Torsional levels of methacryloyl chloride

Let φ be the O–C–C–C(also bonded to H and H) dihedral angle of methacryloyl chloride (SMILES C=C(C)C(=O)Cl). In cm⁻¹, on 2π-periodic functions,

H = −F d²/dφ² + V, F = 0.52, V = 899 + 107 cos φ − 744 cos 2φ + 112 cos 3φ + 58 cos 4φ − 6 cos 5φ.

V was fitted to MP2/def2-TZVP energies along a relaxed scan (rms error 8 cm⁻¹), and F to the inverse reduced moment of inertia; the rounded numbers define H. Let E₀ < E₁ < … be the levels whose states are even in φ. Bound the ground level E₀ and the spacings above it, and find what they prove about the shape of methacryloyl chloride. All claims are about this model, not about experiment.

Bounds, including derived ones, the tabulated min U and any figure marked "at least", are rounded outwards (lower ones down, upper ones up). Percentages come from the printed numbers.

Between 0° and 180°, V peaks at 94° (1709.4). The well at 0° has V = 426.0000 and V″ = 1083.000, so its harmonic quantum is √(2·0.52·1083.000) = 33.5607 and its harmonic ground level 442.7804. The well at 180° has V = 0.0000 and V″ = 3013.000, so its harmonic quantum is √(2·0.52·3013.000) = 55.9779 and its harmonic ground level 27.9890.

For any S(φ), Barta's inequality with exp S gives E₀ ≥ min U, where U = V − 0.52(S″ + S′²). A cosine series S makes U a polynomial in cos φ, whose minimum is checked by Sturm's theorem.

S = −53.7 cos φ gives U ≈ 149.2406 + 79.0760 cos φ + 5.7594 cos 2φ + 112.0000 cos 3φ + 58.0000 cos 4φ − 6.0000 cos 5φ, with the minima 39 at 57° and 27.8931 at 175°.

S = −49.4080373 cos φ + 3.8074415 cos 2φ + 1.20788513 cos 3φ gives a U with the minima 414 at 0°, 27.958754 at 168° and 27.958754 at 176°.

cosines in S | best min U found | distance to the upper bound 27.958761, relative to the zero-point energy 28.0 | time
1 | 27.893 | 0.23% | 80 ms
2 | 27.893 | 0.23% | 100 ms
3 | 27.958753 | 2.9×10⁻⁵% | 200 ms

Excited levels need another argument. Keep cos mφ for m ≤ M. Within the omitted waves H ≥ 0.52m², and only the first 5 of them couple back, so a finite matrix bounds every level from below. That floor passes E₄ only from m ≈ √(443.0/0.52) = 29.2. The upper ends are Ritz values, and the results after this table use M = 56. Rows that would repeat the one above are left out.

M | E₀ | E₄ | time
8 | [−176, 49] | [74, 870] | 10 ms
16 | [−70, 29] | [186, 515] | 10 ms
24 | [27.948, 27.961] | [267, 444] | 20 ms
32 | [27.958759, 27.958761] | [368, 444] | 30 ms
40 | [27.958760, 27.958761] | [443.011297, 443.011298] | 40 ms

In this table Barta's bound with 3 cosines is passed at M = 32. The lowest harmonic level, 27.9890, is too high by at least 0.030.

With E₁ in [139.5126, 139.5127], the spacing E₁ − E₀ is 111.55 to 111.56. The same truncation works in the other sector, where the bounds are subtracted before rounding. Among sin mφ, the lowest level is 55.850 to 55.851 above E₀. E₀ is about 1681.4 below the lowest peak, at 94°.

Which levels belong to the well at 0°? A Ritz vector's residual, over the certified distance to the neighbouring levels, bounds the error in any probability (Davis–Kahan), here by 4×10⁻⁸. The weights from 0° to 94°, with its symmetric images, are:

level | energy | weight
E₀ | [27.958760, 27.958761] | ≤ 0.001
E₁ | [139.5126, 139.5127] | ≤ 0.001
E₂ | [250.3748, 250.3749] | ≤ 0.001
E₃ | [360.3448, 360.3449] | ≤ 0.001
E₄ | [443.011297, 443.011298] | ≥ 0.999

So E₄ is the first of these levels to lie mostly in that range, and it is below the well's rim, 1709.4. That conformer of methacryloyl chloride is 415.05 to 415.06 cm⁻¹ above the ground level. Against the well at 180°, the minima alone would say 426.00, and the harmonic levels 414.79.

Gaps and ratios use the printed bounds unless stated. Intermediate decimals and uncertified values are each rounded from full precision, but the harmonic levels and the differences between wells use the printed ones.